6 bosons with linear and harmonic forces in 3D

In the 3D continuum (ħ = 1), 6 bosons have H = Σ pᵢ²/2 + Σ (rᵢⱼ + rᵢⱼ²/10), with 15 pairs. Bound the lowest energy E at zero total momentum.

Final and intermediate bounds are rounded outwards (lower ones down, upper ones up), with their coefficients rounded in the safe direction. Gaps come from the printed numbers.

1. Hall and Post's identity. At zero total momentum Σ pᵢ² = Σ (pᵢ − pⱼ)²/6, so H is 1/3 of a sum over pairs of h = −∇² + 3r + 0.3r².

2. A Coulomb envelope. Positive powers of r are convex in 1/r, so they lie above their tangents, and −∇² − g/r ≥ −g²/(2ℓ + 2)² at angular momentum ℓ.
Touching at r = 0.83, h ≥ −∇² + 5.60001 − 2.4097722/r ≥ 5.60001 − 2.4097722²/4 ≥ 4.148.
So E ≥ 5·4.148 = 20.74.

3. Local energies. If φu > 0 and Q = r(h − ε)(φu)/φ ≥ 0, then h ≥ ε at that angular momentum, by Barta's inequality. The polynomial u is the series solution of Q = 0, cut off and rounded down.
ε = 4.97, φ = exp(−1.4r − 0.21r²): Q = −ru″ − (2 − 2.8r − 0.84r²)u′ + (2.8 − 5.67r + 1.824r² + 0.1236r³)u.
Then u = 1 + 1.4r gives Q ≥ 2.17r − 4.94r² + 2.67r³ + 0.173r⁴ ≥ r(r − 0.855)²(2.965 + 0.173r), term by term.
ε = 5.09, φ = exp(−2r − 0.21r²): Q = −ru″ − (2 − 4r − 0.84r²)u′ + (4 − 7.83r + 1.32r² + 0.1236r³)u.
Then u = 1 + 2r + 1.36r² gives Q ≥ 0.01r + 3.66r² − 5.601r³ + 2.042r⁴ + 0.1680r⁵ ≥ r²(r − 1.2)²(2.44 + 0.1680r), term by term.
ε = 5.21, φ = exp(−2.3r − 0.21r²): Q = −ru″ − (2 − 4.6r − 0.84r²)u′ + (4.6 − 9.24r + 1.068r² + 0.1236r³)u.
Then u = 1 + 2.3r + 1.986r² + 0.7629r³ gives Q ≥ 0.004r + 1.6032r³ − 2.7214r⁴ + 1.0602r⁵ + 0.094294r⁶ ≥ r³(r − 1.12)²(1.271 + 0.094294r), term by term.
ε = 5.231, φ = exp(−2.6r − 0.21r²): Q = −ru″ − (2 − 5.2r − 0.84r²)u′ + (5.2 − 10.731r + 0.816r² + 0.1236r³)u.
Then u = 1 + 2.6r + 2.718r² + 1.458r³ + 0.3985r⁴ gives Q ≥ 0.001r + 0.0042r² + 0.000982r³ + 0.92861r⁴ − 1.4117r⁵ + 0.50538r⁶ + 0.049254r⁷ ≥ r⁴(r − 1.2)²(0.623 + 0.049254r), term by term.
The first polynomial gives E ≥ 5·4.97 = 24.85, and the last E ≥ 5·5.231 ≥ 26.15.

4. A trial state. With all 6 in exp(−r²/2), the relative motion has the oscillator energy 15/2, half of it kinetic, and Σ⟨rᵢⱼ⟩ = 15·2√(2/π) ≤ 23.937 and Σ⟨rᵢⱼ²⟩ = 15·3 = 45.

5. The upper bound. Stretching that state by t gives ⟨H⟩ ≤ 15/(4t²) + 23.937t + 9t²/2. At t = 0.63, E ≤ 26.32.

Result: 26.15 ≤ E ≤ 26.32. Relative to the trial state's kinetic energy, (15/4)/0.63² ≈ 9.45, the gaps are 59.0% (Coulomb envelope), 15.6% (first polynomial) and 1.8% (last polynomial). The pair's numerical solution, which guided each ε, would give 26.26 (uncertified).

Second case. 6 bosons have H = Σ pᵢ²/2 + Σ (rᵢⱼ + rᵢⱼ²), with 15 pairs.

1. Hall and Post's identity. At zero total momentum Σ pᵢ² = Σ (pᵢ − pⱼ)²/6, so H is 1/3 of a sum over pairs of h = −∇² + 3r + 3r².

2. A Coulomb envelope.
Touching at r = 0.66, h ≥ −∇² + 7.8804 − 3.031776/r ≥ 7.8804 − 3.031776²/4 ≥ 5.582.
So E ≥ 5·5.582 = 27.91.

3. Local energies.
ε = 7.35, φ = exp(−1.2r − 0.69r²): Q = −ru″ − (2 − 2.4r − 2.76r²)u′ + (2.4 − 4.65r − 0.312r² + 1.0956r³)u.
Then u = 1 + 1.2r gives Q ≥ 1.11r − 2.58r² + 0.721r³ + 1.31r⁴ ≥ r(r − 0.65)²(2.42 + 1.31r), term by term.
ε = 7.53, φ = exp(−1.7r − 0.69r²): Q = −ru″ − (2 − 3.4r − 2.76r²)u′ + (3.4 − 6.28r − 1.692r² + 1.0956r³)u.
Then u = 1 + 1.7r + 0.88r² gives Q ≥ 1.3r² − 2.45r³ + 0.373r⁴ + 0.964r⁵ ≥ r²(r − 0.81)²(1.93 + 0.964r), term by term.
ε = 7.58, φ = exp(−2.1r − 0.69r²): Q = −ru″ − (2 − 4.2r − 2.76r²)u′ + (4.2 − 7.85r − 2.796r² + 1.0956r³)u.
Then u = 1 + 2.1r + 1.63r² + 0.587r³ gives Q ≥ 0.01r + 0.009r² + 1.287r³ − 2.005r⁴ + 0.1445r⁵ + 0.6431r⁶ ≥ r³(r − 0.948)²(1.363 + 0.6431r), term by term.
ε = 7.614, φ = exp(−3r − 0.69r²): Q = −ru″ − (2 − 6r − 2.76r²)u′ + (6 − 12.474r − 5.28r² + 1.0956r³)u.
Then u = 1 + 3r + 3.921r² + 3.013r³ + 1.515r⁴ + 0.5132r⁵ + 0.1116r⁶ gives Q ≥ 0.000966r³ + 0.001398r⁴ + 0.0026976r⁵ + 0.66954r⁶ − 0.59387r⁷ − 0.026987r⁸ + 0.12226r⁹ ≥ r⁶(r − 1.4)²(0.315 + 0.12226r), term by term.
The first polynomial gives E ≥ 5·7.35 = 36.75, and the last E ≥ 5·7.614 = 38.07.

4. A trial state. As in the last case.

5. The upper bound. Stretching that state by t gives ⟨H⟩ ≤ 15/(4t²) + 23.937t + 45t². At t = 0.48, E ≤ 38.14.

Result: 38.07 ≤ E ≤ 38.14. Relative to the trial state's kinetic energy, (15/4)/0.48² ≈ 16.3, the gaps are 62.8% (Coulomb envelope), 8.5% (first polynomial) and 0.43% (last polynomial). The pair's numerical solution would give 38.12 (uncertified).